Consistent marginals for the spin-(1, ½) XYZ bond-alternating chain with single-ion anisotropy

Each cell n ∈ ℤ has spins aₙ and bₙ of lengths 1 and ½ (ħ = 1), and

H = Σₙ [aˣₙbˣₙ + 0.25 [aʸₙbʸₙ + (aᶻₙ)²] − 0.5 aᶻₙbᶻₙ − 0.75 bˣₙaˣₙ₊₁ − 0.1875 bʸₙaʸₙ₊₁ + 0.375 bᶻₙaᶻₙ₊₁].

Bound the ground-state energy per cell, e, by requiring a cluster's density matrix to look translation invariant.

Gaps and percentages come from the printed, rounded numbers.

On the consecutive sites a₁, b₁, a₂, sharing each term equally among its copies gives

K = aˣ₁bˣ₁ + (1/4) aʸ₁bʸ₁ − (1/2) aᶻ₁bᶻ₁ − (3/4) bˣ₁aˣ₂ − (3/16) bʸ₁aʸ₂ + (3/8) bᶻ₁aᶻ₂ + (1/8) [(aᶻ₁)² + (aᶻ₂)²],

whose translates add up to H. The sectors of K begin at −0.79025 for even parity of the number of steps down from all spins up and −0.79025 for odd. So e ≥ −0.79025 (bounds are verified and rounded outwards). Averaged over translations, the true state has the same reduced density matrix (marginal) on a₁ and a₂, and minimizing ⟨K⟩ under that condition raises the bound to −0.78547. To see what matters, each row below requires one more operator to have the same mean on all its copies in the cluster. Each was picked for its gain and simplicity, from up to 13 tried at that step.

operator | copies' means in the previous optimal density matrix | e ≥ | part of the full gain so far
(aˣₙ)² | 0.996, 0.979 | −0.78615 | 86%
(aᶻₙ)² | 0.466, 0.427 | −0.78547 | 100%

The multipliers of these conditions add terms that cancel between translates. Rounded, they give the certificate

K′ = aˣ₁bˣ₁ + 0.25 aʸ₁bʸ₁ − 0.5 aᶻ₁bᶻ₁ − 0.75 bˣ₁aˣ₂ − 0.1875 bʸ₁aʸ₂ + 0.375 bᶻ₁aᶻ₂ + 0.15 (aᶻ₁)² + 0.1 (aᶻ₂)² + 0.5 (aˣ₁)² − 0.5 (aˣ₂)².

The sectors of K′ begin at −0.785581 for even parity and −0.785581 for odd. So e ≥ −0.78559. The last row's −0.78547 uses the multipliers before rounding, in a separate certificate.

On b₁…a₃, equal shares give −0.7953, and equal marginals on b₁a₂ and b₂a₃ give −0.7835.

operator | copies' means in the previous optimal density matrix | e ≥ | part of the full gain so far
(aᶻₙ)² | 0.50, 0.31 | −0.7850 | 87%
(aˣₙ)² | 0.980, 0.992 | −0.7836 | 99%

Rounded, the multipliers of these conditions give

K″ = aˣ₂bˣ₂ + 0.25 aʸ₂bʸ₂ − 0.5 aᶻ₂bᶻ₂ − 0.375 bˣ₁aˣ₂ − 0.375 bˣ₂aˣ₃ − 0.09375 bʸ₁aʸ₂ − 0.09375 bʸ₂aʸ₃ + 0.1875 bᶻ₁aᶻ₂ + 0.1875 bᶻ₂aᶻ₃ + 0.22 (aᶻ₂)² + 0.03 (aᶻ₃)² − 0.18 (aˣ₂)² + 0.18 (aˣ₃)².

The sectors of K″ begin at −0.78354 for even parity and −0.78375 for odd. So e ≥ −0.7838. The last row's −0.7836 uses the multipliers before rounding, and the full −0.7835 uses all the conditions, in separate certificates.

Matrix-product states of bond dimension χ give e ≤ −0.78110 (χ = 2) and −0.781234 (χ = 4 to 32). The best product state found has −0.758883, so the correlation energy is about 0.022351. The table's three lower bounds impose no condition, equal means for the terms of H, and equal marginals. The gap from the third to −0.781234 is given relative to the correlation energy.

best cluster tried of each length | states | no condition | terms of H | marginals | gap | time
a₁b₁a₂ | 18 | −0.79025 | −0.79025 | −0.78547 | 19% | 0.04 s
b₁…a₃ | 36 | −0.7953 | −0.7836 | −0.7835 | 10% | 0.04 s
a₁…a₃ | 108 | −0.7868 | −0.78202 | −0.78137 | 0.61% | 0.1 s
a₁…b₃ | 216 | −0.7902 | −0.78162 | −0.781259 | 0.11% | 0.4 s
b₁…b₄ | 432 | −0.7884 | −0.78138 | −0.781246 | 0.054% | 3 s

Hence −0.781246 ≤ e ≤ −0.781234. The lower bound comes from the marginals on b₁…b₄, by a separate certificate that is not printed. On b₁…b₄, operators outside H close 92% of the gap left at −0.78138.

uncertified mean | optimum on 3 spins | on 7 | trial state
aˣₙbˣₙ | −0.481 | −0.480 | −0.480
aʸₙbʸₙ | 0.065 | 0.030 | 0.030
aᶻₙbᶻₙ | 0.061 | 0.030 | 0.029
bˣₙaˣₙ₊₁ | 0.484 | 0.488 | 0.488
bʸₙaʸₙ₊₁ | 0.074 | 0.074 | 0.074
bᶻₙaᶻₙ₊₁ | −0.068 | −0.067 | −0.067
(aᶻₙ)² | 0.448 | 0.445 | 0.446
(aˣₙ)² | 0.989 | 0.988 | 0.988

The optimum has entropy 1.00 bits on a₁b₁a₂ but 1.07 on a₁, a drop that no translation-invariant state can have. On b₁…b₄ the drop is 0.14 bits.

With coefficient g on O = (aᶻₙ)², equal marginals within a₁…b₃ and freshly optimized trial states with χ ≤ 16 give:

g | e ≥ | e ≤ | product state | gap | ⟨O⟩ at the optimum | in the trial state
0.125 | −0.839304 | −0.839267 | −0.814729 | 0.15% | 0.483 | 0.483
0.25 | −0.781259 | −0.781234 | −0.758883 | 0.11% | 0.445 | 0.446
0.375 | −0.727850 | −0.727806 | −0.707364 | 0.22% | 0.409 | 0.410
0.5 | −0.678831 | −0.678781 | −0.660014 | 0.27% | 0.375 | 0.375
0.75 | −0.592989 | −0.592957 | −0.576972 | 0.20% | 0.313 | 0.313